An electron in a layer with image forces and an electric field: hypervirial bounds

In effective atomic units, H = −½ d²/dz² + 0.25/z − 10z acts in the 1D continuum region 0 < z < 1, with ψ = 0 on both walls. The 1/z term is the repulsion from an image charge. The electric force is 10, towards the right wall. Use moments of the density to locate E, the lowest level, and its force on the wall at z = R = 1, meaning −∂E/∂R at fixed potential.

Bounds, including intermediate ones, are rounded outwards (lower ones down, upper ones up), and the e at which the search starts is rounded down. Gaps come from the printed numbers.

With z = x and e = 2E, u = ψ obeys −u″ + Qu = eu, where Q = (1/2)/x − 20x. Let ∫u² dx = 1 and w = u′(1)². For g(0) = 0, the commutator with g∂ + ∂g gives ⟨Dg⟩ = g(1)w, where Dg = ½g‴ + 2(e − Q)g′ − Q′g. So
  g = x: w = 2e − ½⟨1/x⟩ + 60⟨x⟩
  g = x²: w = 4e⟨x⟩ − 3/2 + 100⟨x²⟩
  g = x³: w = 6e⟨x²⟩ + 3 − (5/2)⟨x⟩ + 140⟨x³⟩
  g = x⁴: w = 8e⟨x³⟩ + 12⟨x⟩ − (7/2)⟨x²⟩ + 180⟨x⁴⟩
  g = x⁵: w = 10e⟨x⁴⟩ + 30⟨x²⟩ − (9/2)⟨x³⟩ + 220⟨x⁵⟩
  g = x⁶: w = 12e⟨x⁵⟩ + 60⟨x³⟩ − (11/2)⟨x⁴⟩ + 260⟨x⁶⟩
  g = x⁷: w = 14e⟨x⁶⟩ + 105⟨x⁴⟩ − (13/2)⟨x⁵⟩ + 300⟨x⁷⟩
If Dg > 0 inside and g(1) ≤ 0, the two sides have opposite signs, so no level has that e. Dg is linear in e, so checking two energies excludes all between. The windows below are placed knowing the levels, from local-energy bounds.

Since 0.25/z − 10z ≥ −9.75, and the lowest level without it is at least 4.934, E ≥ −4.816. The search therefore starts at e = −10.

g = −x² − 3x⁴ + 8x⁵ − 4x⁶ has g(1) = 0 and
  x·Dg = e(−4x² − 24x⁴ + 80x⁵ − 48x⁶) + (3/2)x − 36x² + (301/2)x³ − 276x⁴ − 518x⁵ + 1760x⁶ − 1040x⁷.
At e = −10 that is (3/2)x + 4x² + (301/2)x³ − 36x⁴ − 1318x⁵ + 2240x⁶ − 1040x⁷, which stays above 1.4x on 0 < x < 1, coming closest near x = 0.
At e = −5 that is (3/2)x − 16x² + (301/2)x³ − 156x⁴ − 918x⁵ + 2000x⁶ − 1040x⁷, which stays above 0.13x on 0 < x < 1, coming closest near x = 0.56.
This excludes −10 ≤ e ≤ −5.

g = −2x² + 5x³ − 21x⁴ + 39x⁵ − 27x⁶ + 6x⁷ has g(1) = 0 and
  x·Dg = e(−8x² + 30x³ − 168x⁴ + 390x⁵ − 324x⁶ + 84x⁷) + 18x − (529/2)x² + (2087/2)x³ − (2191/2)x⁴ − (6003/2)x⁵ + 8541x⁶ − 7020x⁷ + 1800x⁸.
At e = −5 that is 18x − (449/2)x² + (1787/2)x³ − (511/2)x⁴ − (9903/2)x⁵ + 10161x⁶ − 7440x⁷ + 1800x⁸, which stays above 0.9x on 0 < x < 1, coming closest near x = 1.
At e = −4 that is 18x − (465/2)x² + (1847/2)x³ − (847/2)x⁴ − (9123/2)x⁵ + 9837x⁶ − 7356x⁷ + 1800x⁸, which stays above 0.35x on 0 < x < 1, coming closest near x = 0.58.
This excludes −5 ≤ e ≤ −4.

g = −16x² − 8x³ + 229x⁴ − 441x⁵ + 305x⁶ − 69x⁷ has g(1) = 0 and
  x·Dg = e(−64x² − 48x³ + 1832x⁴ − 4410x⁵ + 3660x⁶ − 966x⁷) + 2768x² − (31263/2)x³ + (38329/2)x⁴ + (64595/2)x⁵ − (193143/2)x⁶ + 79300x⁷ − 20700x⁸.
At e = 10 that is 2128x² − (32223/2)x³ + (74969/2)x⁴ − (23605/2)x⁵ − (119943/2)x⁶ + 69640x⁷ − 20700x⁸, which stays above 2.3x² on 0 < x < 1, coming closest near x = 0.34.
At e = 12 that is 2000x² − (32415/2)x³ + (82297/2)x⁴ − (41245/2)x⁵ − (105303/2)x⁶ + 67708x⁷ − 20700x⁸, which stays above 3.5x² on 0 < x < 1, coming closest near x = 0.79.
This excludes 10 ≤ e ≤ 12.

Local-energy bounds show that the lowest level is the only one between e = −4 and 10, with the next Δ ≈ 30.6 higher. For each degree of g, linear programs extend chains of excluded windows inwards from those two values until the steps become small, each aimed part of the way to the known level and checked exactly. On what is left, any g with g(1) = 1 puts w between the extremes of Dg.
degree | new windows | e ≥ | e ≤ | gap/Δ | w ≥ | w ≤ | seconds
4 | 0 | −4 | 10 | 0.46 | 5 | 50 | 0.06
6 | 3 | −4.0 | 3.5 | 0.25 | 9 | 37 | 0.1
8 | 13 | −1.0 | 0.9 | 0.062 | 24.7 | 33.4 | 0.3
10 | 18 | −0.02 | 0.58 | 0.020 | 30.0 | 33.0 | 0.5
12 | 16 | 0.15 | 0.52 | 0.012 | 31.1 | 33.0 | 0.6
14 | 6 | 0.17 | 0.52 | 0.011 | 31.2 | 33.0 | 0.4
16 | 2 | 0.18 | 0.52 | 0.011 | 31.2 | 33.0 | 0.3
The best of these give 0.09 ≤ E ≤ 0.26, and the force w/(2R³) = w/2 lies between 15.60 and 16.50.

The eigenfunction has e ≈ 0.51, ⟨1/x⟩ ≈ 2.137, ⟨x⟩ ≈ 0.5490 and ⟨x²⟩ ≈ 0.3327 (uncertified), so the first relation reads w ≈ 1.02 − 1.07 + 32.94 ≈ 32.9.